29 free fermions in a polyomino of 15 squares

· A · · ·
B C D E F
G H I J K
L M N O ·

A to O are unit squares. Spinless fermions fill the lowest 29 levels λₙ of the continuum −∇² in their union, which has hard walls. Bound each level and the total energy. Which particle numbers close a shell?

Bounds, including those on the gaps between levels, are rounded outwards (lower ones down, upper ones up). Gaps and percentages come from the printed bounds.

With area 15, the Li–Yau bound on the sum is 2π×29²/15 ≥ 352.2. Cutting the region into rectangles, and freeing each side that isn't entirely wall, lowers every level. A rectangle's levels are π² times the sum of (half-waves/length)² along x and y:

piece | size | hard on | levels/π²
A | 1×1 | left, right, top | 1 + (1/2)² = 5/4; too high: 1 + (3/2)² = 13/4
BCDEGHIJLMNO | 4×3 | left, bottom | (1/8)² + (1/6)² = 25/576; (3/8)² + (1/6)² = 97/576; (1/8)² + (1/2)² = 17/64; (3/8)² + (1/2)² = 25/64; (5/8)² + (1/6)² = 241/576; (5/8)² + (1/2)² = 41/64; (1/8)² + (5/6)² = 409/576; (7/8)² + (1/6)² = 457/576; (3/8)² + (5/6)² = 481/576; (7/8)² + (1/2)² = 65/64; (5/8)² + (5/6)² = 625/576; (9/8)² + (1/6)² = 745/576; (1/8)² + (7/6)² = 793/576; (7/8)² + (5/6)² = 841/576; (3/8)² + (7/6)² = 865/576; (9/8)² + (1/2)² = 97/64; (5/8)² + (7/6)² = 1009/576; (11/8)² + (1/6)² = 1105/576; (9/8)² + (5/6)² = 1129/576; (7/8)² + (7/6)² = 1225/576; (11/8)² + (1/2)² = 137/64; (1/8)² + (3/2)² = 145/64; (3/8)² + (3/2)² = 153/64; (11/8)² + (5/6)² = 1489/576; too high: (9/8)² + (7/6)² = 1513/576
FK | 1×2 | right, bottom, top | (1/2)² + (1/2)² = 1/2; (1/2)² + 1 = 5/4; (1/2)² + (3/2)² = 5/2; (3/2)² + (1/2)² = 5/2; too high: (3/2)² + 1 = 13/4

Hard partitions raise every level:

piece | size | levels/π²
A | 1×1 | 1 + 1 = 2; too high: 1 + 2² = 5
BCDEGHIJLMNO | 4×3 | (1/4)² + (1/3)² = 25/144; (1/2)² + (1/3)² = 13/36; (1/4)² + (2/3)² = 73/144; (3/4)² + (1/3)² = 97/144; (1/2)² + (2/3)² = 25/36; (3/4)² + (2/3)² = 145/144; (1/4)² + 1 = 17/16; 1 + (1/3)² = 10/9; (1/2)² + 1 = 5/4; 1 + (2/3)² = 13/9; (3/4)² + 1 = 25/16; (5/4)² + (1/3)² = 241/144; (1/4)² + (4/3)² = 265/144; 1 + 1 = 2; (5/4)² + (2/3)² = 289/144; (1/2)² + (4/3)² = 73/36; (3/4)² + (4/3)² = 337/144; (3/2)² + (1/3)² = 85/36; (5/4)² + 1 = 41/16; (3/2)² + (2/3)² = 97/36; 1 + (4/3)² = 25/9; (1/4)² + (5/3)² = 409/144; (1/2)² + (5/3)² = 109/36; (7/4)² + (1/3)² = 457/144; (3/2)² + 1 = 13/4; too high: (3/4)² + (5/3)² = 481/144
FK | 1×2 | 1 + (1/2)² = 5/4; 1 + 1 = 2; 1 + (3/2)² = 13/4; too high: 2² + (1/2)² = 17/4

Crouzeix–Raviart levels μₙ on triangles of diameter at most h give 1/λₙ ≤ 1/μₙ + (0.1893h)² (Liu). This proves λ₃₅ ≥ 35.4, which lets the Lehmann–Goerisch method turn 34 piecewise polynomial Ritz functions into lower bounds. Level by level, there are four lower bounds and two upper ones:

n | ≥ cut | ≥ enclosing 5×4 box | ≥ Liu | ≥ Lehmann | ≤ Ritz | ≤ partitioned
1 | 0.42 | 1.01 | 1.56 | 1.56570 | 1.56572 | 1.72
2 | 1.66 | 2.19 | 3.00 | 3.01838 | 3.01839 | 3.57
3 | 2.62 | 2.86 | 4.60 | 4.61874 | 4.61876 | 5.01
4 | 3.85 | 4.04 | 5.09 | 5.10736 | 5.10737 | 6.65
5 | 4.12 | 4.16 | 6.54 | 6.57220 | 6.57221 | 6.86
6 | 4.93 | 5.94 | 7.58 | 7.60980 | 7.60981 | 9.94
7 | 6.32 | 6.02 | 9.33 | 9.40178 | 9.40181 | 10.49
8 | 7.00 | 6.93 | 9.64 | 9.69334 | 9.69336 | 10.97
9 | 7.83 | 7.13 | 10.88 | 10.93498 | 10.93499 | 12.34
10 | 8.24 | 8.78 | 11.53 | 11.60137 | 11.60139 | 12.34
11 | 10.02 | 9.10 | 12.63 | 12.71601 | 12.71603 | 14.26
12 | 10.70 | 10.26 | 13.87 | 13.96098 | 13.96100 | 15.43
13 | 12.33 | 10.48 | 14.64 | 14.74192 | 14.74194 | 16.52
14 | 12.33 | 11.44 | 15.69 | 15.80819 | 15.80822 | 18.17
15 | 12.76 | 11.86 | 16.06 | 16.16714 | 16.16716 | 19.74
16 | 13.58 | 12.33 | 18.19 | 18.34923 | 18.34925 | 19.74
17 | 14.41 | 13.42 | 18.88 | 19.04048 | 19.04052 | 19.74
18 | 14.82 | 14.82 | 19.59 | 19.73920 | 19.73921 | 19.81
19 | 14.95 | 15.42 | 19.60 | 19.76665 | 19.76669 | 20.02
20 | 17.28 | 15.81 | 20.99 | 21.21561 | 21.21568 | 23.10
21 | 18.93 | 16.18 | 22.10 | 22.32044 | 22.32052 | 23.31
22 | 19.34 | 16.67 | 23.87 | 24.09007 | 24.09026 | 25.30
23 | 20.99 | 17.00 | 24.30 | 24.56964 | 24.56982 | 26.60
24 | 21.12 | 18.97 | 25.10 | 25.37395 | 25.37413 | 27.42
25 | 22.36 | 19.73 | 26.23 | 26.55678 | 26.55702 | 28.04
26 | 23.59 | 19.76 | 27.04 | 27.37742 | 27.37771 | 29.89
27 | 24.67 | 19.96 | 27.73 | 28.06684 | 28.06725 | 31.33
28 | 24.67 | 21.73 | 29.10 | 29.46516 | 29.46604 | 32.08
29 | 25.51 | 21.81 | 29.29 | 29.64393 | 29.64476 | 32.08

Below, bracketing sums the cut and partitioned columns, and the finer Liu row and the last row sum theirs. The other rows are separate runs. Rows with a polynomial degree use Lehmann–Goerisch and Ritz, on meshes that are plain or graded towards the re-entrant corners. Liu's totals are compared with the last upper bound.

method | size | total ≥ | total ≤ | gap/upper | time
bracketing | 3 and 3 pieces | 381 | 523 | 27% | –
Liu, h = 0.35 | 684 edges | 420.5 | – | 12% | 0.1 s
Liu, h = 0.088 | 11376 edges | 474.6 | – | 0.94% | 2.1 s
degree 2 | 205 functions | no bound, as Ritz value 34 is 37.38 | 499.1 | – | 10 ms
degree 3 | 487 functions | 472.9 | 480.3 | 1.5% | 50 ms
degree 3, graded | 793 functions | 475.7 | 480.0 | 0.90% | 90 ms
degree 5, graded | 3151 functions | 479.0932 | 479.0971 | 0.00081% | 0.3 s

With λ₃₀ ≥ 31.79989, the lower bounds' mean spacing is 1.04. The widest proved gaps follow 15 particles (at least 2.18, or 2.1 spacings), 29 particles (at least 2.15, or 2.1 spacings) and six particles (at least 1.79, or 1.7 spacings). Even the narrowest, after 18 particles, is at least 0.027, so all 29 levels are simple.